Closed-walk bounds for the Γ-matrix Kitaev model on the kagome lattice with bonds across the hexagons, K = (2, 1)

Eight-level systems, each with seven anticommuting Hermitian matrices Γ that square to 1, sit on the infinite kagome lattice with bonds across the hexagons. Its 2D cell has three sites (A1 to A3), and A2(0,1) is A2 shifted by (0,1) cells. Each cell's nine bonds form two symmetry classes:
class 1, K₁ = 2: A1–A2, A1–A2(0,1), A1–A3, A1–A3(−1,1), A2–A3, A2–A3(−1,0) (making a connected net)
class 2, K₂ = 1: A1–A1(1,0), A2–A2(1,−1), A3–A3(0,1) (diameters of the hexagons, making chains)
A site uses a different Γ for each of its bonds in H = Σ K ΓᵢΓⱼ. Bound the ground-state energy per site, e, without assuming a flux sector.

Bounds are rounded outwards (lower ones down, upper ones up), and any percentage after “over” down. Gaps come from the printed bounds.

Kitaev's mapping turns H into free Majorana fermions with conserved bond signs uᵢⱼ = −uⱼᵢ = ±1. For the best signs, e = −⟨|ε|⟩/2, averaged over the eigenvalues ε of Mᵢⱼ = iKuᵢⱼ. Row sums show |ε| ≤ 10. The moments μₙ = ⟨εⁿ⟩ count closed walks, and odd loops cancel against their reverses. Let w₁, w₂ be the mean product of iu around these loops, from −1 (π flux) to 1:
w₁: A1–A3–A2(1,0)–A1(1,0), six squares a cell
w₂: A1–A3–A3(0,1)–A1(1,0), three squares a cell
With ΣK² = 18 at A1,
  μ₂ = 18
  μ₄ = 582 + 128w₁ + 32w₂
  μ₆ = 22292 + 11328w₁ + 2976w₂ + 3840v
where −1 ≤ v ≤ 1 averages the 41 further loops a cell that 6 steps can trace.

Cauchy–Schwarz gives e ≥ −√μ₂/2 ≥ −2.1214. An even polynomial that touches t = |ε| from above at 3 and 6 uses more:
  32076 + 6075t² − 108t⁴ + t⁶ − 26244t = (t − 3)²(t − 6)²(99 + 18t + t²) ≥ 0.
Averaging gives 26244⟨|ε|⟩ ≤ 100862 − 2496w₁ − 480w₂ + 3840v, which is at most 107678, at w₁ = −1, w₂ = −1 and v = 1. So e ≥ −53839/26244 > −2.0515.

For a trial sector, take u = 1 along each bond as listed, but −1 on A1–A2, A2–A3, A1–A1(1,0) and A3–A3(0,1), repeated by (1,0) and (1,−2). Then w₁ = −1 and w₂ = 1, and this sector has μ₄ = 486 and μ₆ = 15988. Hölder's inequality gives e ≤ −√(μ₂³/μ₄)/2 ≤ −1.7320, and polynomials under |ε| of degree 8 and 60 give −1.9938 and −1.9980. An uncertified band sum is −1.9981.

Any even polynomial above |ε| on [0, 10] bounds e from below once every loop is given its worst flux. A linear program picks one of each degree, and Sturm's theorem checks it. The last two columns describe the uncertified optimum, and like the gap they use the loop relations.
degree | loop types | e ≥ | with loop relations | relative gap to −1.9980 | touches at t | w₁, w₂
2 | 0 | −2.1214 | −2.1214 | 6.2% | 4.2 | –
4 | 2 | −2.0921 | −2.0721 | 3.7% | 4.0, 10.0 | −1, 1
6 | 11 | −2.0487 | −1.9991 | 0.055% | 3.0, 6.0 | −1, 1
8 | 78 | −2.0487 | −1.9989 | 0.045% | 3.0, 6.0, 10.0 | −1, 1
Two loops of type 1 merge into one of type 2, whose sign is their product. That relation requires −2w₁ − w₂ ≤ 1. Without the relations, the optimum at degree 4 has w₁ = −1 and w₂ = −1, which makes the left side 3.

The best lower bound is the table's entry for degree 8 with loop relations, from a separate polynomial that isn't printed. So −1.9989 ≤ e ≤ −1.9980. At degree 8 with the loop relations, w₁ ≥ −0.97 would force e ≥ −1.9977, so over 98% of those squares have π flux; and w₂ ≤ 0.95 would force e ≥ −1.9979, so over 97% of those squares have zero flux.